Free energy of the spin-½ transverse-field Ising model on the martini lattice with two types of bond at T = 3/2

The infinite martini lattice has sites A, B, C and D in each cell (x,y). With a bare letter meaning cell 0, the bonds of type 1 are the translates of A–B, A–C, A–D(0,−1), B–C and B–D(−1,0); those of type 2 are the translates of C–D. Each site has Pauli matrices X, Y, Z, and H is the sum of XᵢXⱼ over bonds of type 1, −(1/2) XᵢXⱼ over bonds of type 2 and −(1/2) Zᵢ over sites. Bound f = −T ln tr e^(−H/T) per site.

Bounds are rounded outwards (lower ones down, upper ones up). Gaps and their scale Δ come from the printed numbers, and Δ is rounded up.

Cover the lattice with copies of a tile of N sites. The product of their Gibbs states gives Nf ≤ −T ln tr e^(−H_tile/T) + ⟨cut bonds⟩ (Gibbs–Bogoliubov).

The tile 1 = D(−1,0), 2 = A, 3 = B, 4 = C has these levels.
even number of ↓: −3.099, −2, −1.598, −0.476, 0, 0.743, 2.121, 4.309
odd number of ↓: −2.807, −1 − √2, −1.540, −0.695, −1 + √2, 0.614, 2.159, 4.269
With them unrounded, the trace is e^(2.07) + e^(1.87) + e^(1.61) + e^(4/3) + e^(1.07) + … ≈ 35.47, and the cut bonds average zero, so f ≤ −1.3382.

These are the bounds from the tiles found to keep the most squared coupling, with times that leave out that search.
N | bonds kept | f ≤ | time
4 | 4 of 6 | −1.3382 | <0.01 s
8 | 9 of 12 | −1.3749 | 0.02 s

Now order the sites by y, then x, then letter. Give each a shield, a few earlier sites, and let h be its bonds to earlier sites plus its field. By strong subadditivity, f is at least the mean over sites of ⟨h⟩ − T[S(site and shield) − S(shield)]. Each term alone is at least −T ln λmax(R), where R is e^(−h/T) traced over the site.
A has the earlier neighbour D(0,−1), and R = 2.582. Its shield then grows by D(−1,0), D(1,−1), D(2,−1).
B has the earlier neighbours A, D(−1,0), and R has eigenvalues 2.112 (×2), 4.206 (×2). Its shield then grows by D(1,−1), D(2,−1).
C has the earlier neighbours B, A, and R has eigenvalues 2.112 (×2), 4.206 (×2). Its shield then grows by D(1,−1), D(−1,0).
D has the earlier neighbour C, and R = 2.226. Its shield then grows by D(1,−1), D(−1,0), D(2,−1).
So −(3/8) ln(2.582 × 4.206 × 4.206 × 2.226) gives f ≥ −1.74. The Markov entropy decomposition instead minimizes that mean over density matrices that agree wherever their images under H's symmetries overlap, with shields grown to k sites. Its gap to the best tiling's f ≤ −1.3749 is given relative to Δ = 0.393, the most that the best lower bound lets f lie below −T ln 2.
k | unknown averages | f ≥ | gap/Δ | time
1 | 30 | −1.4835 | 28% | 0.1 s
2 | 50 | −1.4421 | 17% | 0.1 s
3 | 219 | −1.4328 | 15% | 0.2 s
4 | 877 | −1.4318 | 14% | 2 s

These are some uncertified averages in the density matrices that attain those bounds, with a dash where none of them holds the sites.
average | k = 1 | k = 2 | k = 4
⟨XX⟩ on A, B | −0.644 | −0.377 | −0.297
⟨XX⟩ on A, C | −0.145 | −0.259 | −0.293
⟨XX⟩ on A, D(0,−1) | −0.647 | −0.589 | −0.557
⟨XX⟩ on C, D | 0.307 | 0.379 | 0.309
⟨Z⟩ on A | 0.230 | 0.250 | 0.253
⟨Z⟩ on C | 0.294 | 0.268 | 0.274
⟨Z⟩ on D | 0.215 | 0.239 | 0.247
⟨XX⟩ on A, D(−1,0) | 0.951 | 0.324 | 0.172
⟨XX⟩ on D(0,−1), D(−1,0) | – | −0.376 | −0.104

For comparison, the high-temperature series −T ln 2 − (25/32)T⁻¹ + (1/4)T⁻² + (169/768)T⁻³ is no bound. It is set beside the bounds on f here.
T | k = 3 ≥ | tiles ≤ | series
6 | −4.282 | −4.265 | −4.281
3 | −2.308 | −2.277 | −2.304
3/2 | −1.433 | −1.374 | −1.384
3/4 | −1.117 | −1.017 | −0.595
3/8 | −1.034 | −0.897 | 3.607